(s + p)⊗t₁ᵤ pseudo-Jahn–Teller model: fourth level of a sector

A level |s⟩ (σz = −1) and three degenerate levels |i⟩ (σz = +1) are mixed by three degenerate vibrations aᵢ. Their number of quanta, N = Σaᵢ†aᵢ, has no cut-off, and in units of one quantum
H = N + σz + 0.8Σᵢ(|s⟩⟨i| + |i⟩⟨s|)(aᵢ + aᵢ†).
Enclose the fourth-lowest eigenvalue E among the states that H connects to |s⟩ with no quanta.

Bounds are rounded outwards (lower ones down, upper ones up). Gaps come from the printed numbers.

Rotations and reflections leave one state for each N: (Σaᵢ†²)ʲ on the starting state for N = 2j, and Σaᵢ†|i⟩⟨s| on that for N = 2j+1. Raising an |s⟩ state gives Σaᵢaᵢ† = N + 3 as the squared norm, and lowering it gives N. In this chain d(n) = ⟨n|H|n⟩ and β(n) = ⟨n−1|H|n⟩², counting sites from 0.
d(2j) = 2j − 1, β(2j) = 0.64(2j).
d(2j+1) = (2j+1) + 1 = 2j + 2, β(2j+1) = 0.64(2j+3).
Thus d = −1, 2, 1, 4, 3, 6, 5, 8, … and β = 0, 1.92, 1.28, 3.2, 2.56, 4.48, 3.84, 5.76, ….

For any weight q > 0, a link can lower the energy by at most qψ(n)² + (β/q)ψ(n−1)², by a completed square. So H ≥ diag R, with R(n) = d(n) − q(n) − β(n+1)/q(n+1) and q(0) = 0. For the tail, q(2j) = 0.32(2j) and q(2j+1) = 0.4(2j+3) give
R(2j) = 2j − 1 − 0.32(2j) − 1.6 = 1.36j − 2.6,
R(2j+1) = 2j + 2 − 0.4(2j+3) − 2 = 1.2j − 1.2.
Beyond site 12, R(n) ≥ R(13) = 6 ≥ x = 2.675, so there the pivots of H − x, eliminated inwards by p(n) = d(n) − x − β(n+1)/p(n+1), are at least q(n). From q(13) = 6, rounding down:
p(12): 8.325 − 9.6/6 → 6.725
p(11): 9.325 − 7.68/6.725 → 8.182
p(10): 6.325 − 8.32/8.182 → 5.308
p(9): 7.325 − 6.4/5.308 → 6.119
p(8): 4.325 − 7.04/6.119 → 3.174
p(7): 5.325 − 5.12/3.174 → 3.711
p(6): 2.325 − 5.76/3.711 → 0.772
p(5): 3.325 − 3.84/0.772 → −1.65
p(4): 0.325 + 4.48/1.65 → 3.04
p(3): 1.325 − 2.56/3.04 → 0.482
p(2): −1.675 − 3.2/0.482 → −8.315
p(1): −0.675 + 1.28/8.315 → −0.522
p(0): −3.675 + 1.92/0.522 → 0.003
With three negative pivots, Sylvester's law of inertia allows at most three levels below x, so E ≥ 2.675.

Cutting the chain after site 12 can only raise each level (Ritz). At x = 2.677, rounding up:
p(12): 8.323 → 8.323
p(11): 9.323 − 7.68/8.323 → 8.401
p(10): 6.323 − 8.32/8.401 → 5.333
p(9): 7.323 − 6.4/5.333 → 6.123
p(8): 4.323 − 7.04/6.123 → 3.174
p(7): 5.323 − 5.12/3.174 → 3.71
p(6): 2.323 − 5.76/3.71 → 0.771
p(5): 3.323 − 3.84/0.771 → −1.657
p(4): 0.323 + 4.48/1.657 → 3.027
p(3): 1.323 − 2.56/3.027 → 0.478
p(2): −1.677 − 3.2/0.478 → −8.371
p(1): −0.677 + 1.28/8.371 → −0.524
p(0): −3.677 + 1.92/0.524 → −0.012
Four are negative, so E < 2.677.

Likewise, with more digits and enough sites to converge, for levels 1 to 5:
level | uncoupled | lower | upper
1 | −1 | −1.6401 | −1.6399
2 | 1 | −0.2609 | −0.2608
3 | 2 | 1.2359 | 1.2360
4 | 3 | 2.6759 | 2.6760
5 | 4 | 3.0714 | 3.0715
Levels 4 and 5 stay at least 0.395 apart.

Levels 3 to 5 have the mean spacing D ≈ 0.918. Each row is a separate certificate, whose pivots keep more digits than the worked ones.
last site kept | lower (pivots) | upper (chain cut there) | gap/D | time
3 | 0.12 (tail) | 4.94 | 5.3 | 3 ms
5 | 1.48 (tail) | 2.92 | 1.6 | 3 ms
7 | 2.62 | 2.79 | 0.19 | 4 ms
9 | 2.665 | 2.686 | 0.023 | 4 ms
12 | 2.675964 | 2.676028 | 7.0e-5 | 4 ms
15 | 2.675994596 | 2.675994649 | 5.8e-8 | 3 ms
(tail): set by the least R further out.

The uncertified eigenvector's largest weights are 35% on site 1, 26% on site 6 and 11% on site 7, with ⟨N⟩ ≈ 3.84 and ⟨σz⟩ ≈ 0.198.